Density-matrix bounds for nitrous acid (HONO) as the orbital space grows

The model geometry is planar Cs, with these bond lengths in Å: N–O1 1.34; N–O2 1.18; O1–H 0.98. Angles: O2–N–O1 114°, H–O1–N 106°. Dihedral: H–O1–N–O2 0°. H(M) is the Coulomb Hamiltonian of 8 electrons in the 4 highest filled orbitals of restricted Hartree–Fock/cc-pVDZ and the first M − 4 of their MP2 natural virtual orbitals, with 8 inner orbitals (8 a′) kept full. This finite model is defined by its integrals in double precision, and its lower bounds say nothing about the continuum.

Orbitals (Cs labels; main atomic weights; outer means beyond the valence shells):
1 (a″): π(N–O); N 2p 36%, O1 2p 35%
2 (a′): mixed; O1 2p 45%, O2 2p 20%, N 2p 16%
3 (a″): mixed π; O1 2p 58%, O2 2p 37%
4 (a′): in-plane π*(N–O2); O2 2p 53%, N 2p 21%
5 (a″): π*(N–O2); N 2p 57%, O2 2p 31%
6 (a′): σ*(N–O1); N 2p 28%, O1 2p 15%, O1 2s 8%, non-valence 34%
7 (a′): σ*(N–O2); N 2p 33%, O2 2p 17%, O2 2s 9%, non-valence 21%
8 (a″): outer O1 p
9 (a′), 10 (a′): outer
11 (a″): outer O2 p
12 (a′): partly outer

E(M) is its lowest singlet eigenvalue, in millihartree (mEh) from the Hartree–Fock determinant Φ, at −204.6624 hartree. How tight are the lower bounds at M = 5, 6, 7, 8, 9, 11 and 12, and does a bound for one space hold in the next?

Energy bounds are rounded outwards (lower ones down, upper ones up), and the tabulated MP2, CCSD and CCSD(T) energies towards E. The gaps and percentages that follow come from the printed numbers, and are rounded up where marked ≤.

⟨H⟩ is linear in the one- and two-electron density matrices (the moments), so its minimum under conditions that every state obeys is a lower bound, here certified in interval arithmetic. The minimizing moments are called the optimum. With annihilators a, occupations n = a†a and their total N, ⟨B†B⟩ ≥ 0 for any linear combination B of monomials aa (D), a†a† (Q) or a†a (G). For aaa (T1) or a†aa (T2), the three-electron terms cancel in ⟨B†B + BB†⟩ ≥ 0. The moments are spin-invariant, and obey the sum rules ⟨X(N − 8)⟩ = ⟨XS_z⟩ = 0 for X = 1 or a†a.

The MP2 occupations of orbitals 5 to 12 are 0.047, 0.017, 0.0098, 0.0079, 0.0052, 0.0040, 0.0036, 0.0034. Full CI gives the trial states Ψ, which are numerically exact.
M | determinants | totally symmetric singlet functions | distinct moments | E ≤
5 | C(5,4)² = 25 | 9 | 106 | −35.7195
6 | C(6,4)² = 225 | 57 | 201 | −58.6828
7 | C(7,4)² = 1,225 | 254 | 353 | −73.6607
8 | C(8,4)² = 4,900 | 900 | 580 | −91.102
9 | C(9,4)² = 15,876 | 2,676 | 906 | −102.059
11 | C(11,4)² = 108,900 | 16,410 | 1,957 | −119.64
12 | C(12,4)² = 245,025 | 35,505 | 2,745 | −125.82

Lower bounds, each with its gap over the correlation energy −E(M) and its seconds (– was not run):
M | DQ | DQG | DQG+T1 | DQG+T1+T2
5 | −35.7196 (≤ 0.00028%, 0.04) | −35.7196 (≤ 0.00028%, 0.05) | −35.7196 (≤ 0.00028%, 0.06) | −35.7196 (≤ 0.00028%, 0.1)
6 | −162.9 (178%, 0.04) | −60.099 (2.4%, 0.07) | −59.802 (1.9%, 0.1) | −58.7541 (0.12%, 0.6)
7 | −348 (372%, 0.1) | −77.27 (4.9%, 0.2) | −75.612 (2.6%, 0.4) | −73.8089 (0.20%, 1.7)
8 | −466 (412%, 0.2) | −98.09 (7.7%, 0.4) | −94.32 (3.5%, 0.8) | −91.340 (0.26%, 5.4)
9 | −571 (459%, 0.5) | −111.72 (9.5%, 0.9) | −106.97 (4.8%, 1.9) | −102.426 (0.36%, 20)
11 | −788 (559%, 3.7) | −132.60 (11%, 9.4) | −128.10 (7.1%, 11) | –
12 | −1074 (754%, 19) | −141.32 (12%, 15) | −136.56 (8.5%, 44) | –
At M = 5 there are only two holes, for which Q is exact.

At M = 6 (moments are uncertified), the DQG optimum violates T1, for example on orbitals 2 [mixed], 3 [mixed π], 4 [in-plane π*(N–O2)], 5 [π*(N–O2)] and 6 [σ*(N–O1)]. Take B₁ = a₄↓a₄↑a₂↑, B₂ = a₆↑a₅↑a₃↓, B₃ = a₆↓a₆↑a₂↑ and B₄ = a₆↓a₆↑a₄↑, with {B₁†, B₂} = 0 (braces are anticommutators).
rounded mean of | Ψ | DQG
{B₁†, B₁} = n₂↑n₄↑n₄↓ + (1−n₂↑)(1−n₄↑)(1−n₄↓) = 1 − n₂↑ − n₄↑ − n₄↓ + n₂↑n₄↑ + n₂↑n₄↓ + n₄↑n₄↓ | 0.98522 | 0.98458
{B₂†, B₂} = n₃↓n₅↑n₆↑ + (1−n₃↓)(1−n₅↑)(1−n₆↑) | 0.00468 | 0.00468
{B₃†, B₃} = n₂↑n₆↑n₆↓ + (1−n₂↑)(1−n₆↑)(1−n₆↓) | 0.00287 | 0.00345
{B₄†, B₄} = n₄↑n₆↑n₆↓ + (1−n₄↑)(1−n₆↑)(1−n₆↓) | 0.00198 | 0.00191
{B₁†, B₃} = [n₂↑ + (1−n₂↑)]a†₄↑a†₄↓a₆↓a₆↑ = a†₄↑a†₄↓a₆↓a₆↑ | −0.04574 | −0.05018
{B₁†, B₄} = −[n₄↑ + (1−n₄↑)]a†₂↑a†₄↓a₆↓a₆↑ = −a†₂↑a†₄↓a₆↓a₆↑ | 0.01855 | 0.01836
{B₂†, B₃} = −[n₆↑ + (1−n₆↑)]a†₃↓a†₅↑a₆↓a₂↑ = −a†₃↓a†₅↑a₆↓a₂↑ | −0.00006 | −0.00024
{B₂†, B₄} = −[n₆↑ + (1−n₆↑)]a†₃↓a†₅↑a₆↓a₄↑ = −a†₃↓a†₅↑a₆↓a₄↑ | −0.00152 | −0.00181
{B₃†, B₄} = [n₆↑n₆↓ − (1−n₆↑)(1−n₆↓)]a†₂↑a₄↑ = −(1 − n₆↑ − n₆↓)a†₂↑a₄↑ | −0.00162 | −0.00186
For B = B₁ + 10B₂ + 24B₃ + 24B₄, the last column gives ⟨B†B + BB†⟩ = 0.98458 + 100×0.00468 + 576×0.00345 + 576×0.00191 − 48×0.05018 + 48×0.01836 − 480×0.00024 − 480×0.00181 − 1152×0.00186 = −0.11414, against 0.31706 in Ψ. Alone, this 4×4 block gives E ≥ −60.093, closing 0.4% of the gap.

At M = 6, the DQG optimum violates T2, for example on orbitals 2 [mixed], 4 [in-plane π*(N–O2)], 5 [π*(N–O2)] and 6 [σ*(N–O1)]. Take B₁ = a†₄↓a₆↑a₅↑, B₂ = a†₅↓a₆↑a₂↑ and B₃ = a†₅↓a₆↑a₄↑.
rounded mean of | Ψ | DQG
{B₁†, B₁} = (1−n₄↓)n₅↑n₆↑ + n₄↓(1−n₅↑)(1−n₆↑) = n₄↓ − n₄↓n₅↑ − n₄↓n₆↑ + n₅↑n₆↑ | 0.95608 | 0.95481
{B₂†, B₂} = n₂↑(1−n₅↓)n₆↑ + (1−n₂↑)n₅↓(1−n₆↑) | 0.00452 | 0.00477
{B₃†, B₃} = n₄↑(1−n₅↓)n₆↑ + (1−n₄↑)n₅↓(1−n₆↑) | 0.00242 | 0.00206
{B₁†, B₂} = −[n₆↑ + (1−n₆↑)]a†₅↑a†₅↓a₄↓a₂↑ = −a†₅↑a†₅↓a₄↓a₂↑ | −0.00862 | −0.00800
{B₁†, B₃} = −[n₆↑ + (1−n₆↑)]a†₅↑a†₅↓a₄↓a₄↑ = −a†₅↑a†₅↓a₄↓a₄↑ | 0.03282 | 0.03254
{B₂†, B₃} = [(1−n₅↓)n₆↑ − n₅↓(1−n₆↑)]a†₂↑a₄↑ = −(n₅↓ − n₆↑)a†₂↑a₄↑ | −0.00246 | −0.00275
For B = B₁ − 12B₂ − 24B₃, the last column gives ⟨B†B + BB†⟩ = 0.95481 + 144×0.00477 + 576×0.00206 + 24×0.00800 − 48×0.03254 − 576×0.00275 = −0.12567, against 0.21544 in Ψ. Alone, this 3×3 block gives E ≥ −60.077, closing 1.6% of the gap.

At M = 7, the DQG optimum violates T1, for example on orbitals 2 [mixed], 4 [in-plane π*(N–O2)] and 7 [σ*(N–O2)]. For B = a₇↑a₄↑a₂↑, {B†, B} = n₂↑n₄↑n₇↑ + (1−n₂↑)(1−n₄↑)(1−n₇↑) = 1 − n₂↑ − n₄↑ − n₇↑ + n₂↑n₄↑ + n₂↑n₇↑ + n₄↑n₇↑ has the mean 0.0001 in Ψ, but −0.0006 in that optimum. Alone, this inequality gives E ≥ −77.20, closing 1.9% of the gap.

At M = 7, the DQG optimum violates T2, for example on orbitals 2 [mixed], 4 [in-plane π*(N–O2)], 6 [σ*(N–O1)] and 7 [σ*(N–O2)]. Take B₁ = a†₆↑a₇↑a₄↑ and B₂ = a†₆↑a₇↑a₂↑.
rounded mean of | Ψ | DQG
{B₁†, B₁} = n₄↑(1−n₆↑)n₇↑ + (1−n₄↑)n₆↑(1−n₇↑) = n₆↑ − n₄↑n₆↑ + n₄↑n₇↑ − n₆↑n₇↑ | 0.0099 | 0.0093
{B₂†, B₂} = n₂↑(1−n₆↑)n₇↑ + (1−n₂↑)n₆↑(1−n₇↑) | 0.0032 | 0.0019
{B₁†, B₂} = [(1−n₆↑)n₇↑ − n₆↑(1−n₇↑)]a†₄↑a₂↑ = −(n₆↑ − n₇↑)a†₄↑a₂↑ | 0.0050 | 0.0051
In the last column the cross term's size exceeds the Cauchy–Schwarz limit √(0.0093×0.0019) = 0.0042. For B = B₁ − 2B₂, ⟨B†B + BB†⟩ = 0.0093 + 4×0.0019 − 4×0.0051 = −0.0035, against 0.0027 in Ψ. Alone, this 2×2 block gives E ≥ −77.17, closing 2.8% of the gap.

The best bounds enclose the fall in E at each step. The last two columns name the first trial state that lies below the smaller space's lower bound.
step | at least | at most | undercuts DQG | undercuts DQ
5 → 6 | −35.7196 − (−58.6828) = 22.9632 | −35.7195 − (−58.7541) = 23.0346 | M = 6 | M = 6
6 → 7 | −58.7541 − (−73.6607) = 14.9066 | −58.6828 − (−73.8089) = 15.1261 | M = 7 | none here
7 → 8 | −73.8089 − (−91.102) = 17.2931 | −73.6607 − (−91.340) = 17.6793 | M = 8 | none here
8 → 9 | −91.340 − (−102.059) = 10.719 | −91.102 − (−102.426) = 11.324 | M = 9 | none here
9 → 11 | −102.426 − (−119.64) = 17.214 | −102.059 − (−128.10) = 26.041 | M = 11 | none here
11 → 12 | −128.10 − (−125.82) = −2.28, but 0 since the spaces are nested | −119.64 − (−136.56) = 16.92 | none here | none here
So a bound does not carry over: the best one for M = 5, 6, 7, 8 or 9 is provably false in the next space.

Floating-point approximations, and the side of E(M) on which the bounds put them:
M | MP2 | CCSD | CCSD(T)
5 | −22.2 above | −35.7195 undecided | −35.7195 undecided
6 | −44.4 above | −57.57 above | −58.43 above
7 | −61.3 above | −72.21 above | −73.27 above
8 | −75.3 above | −89.77 above | −90.68 above
9 | −85.4 above | −100.46 above | −101.55 above
11 | −100.2 above | −116.8 above | −118.99 above
12 | −105.7 above | −122.6 above | −125.17 above
With all 35 virtual orbitals, MP2 gives −162.1.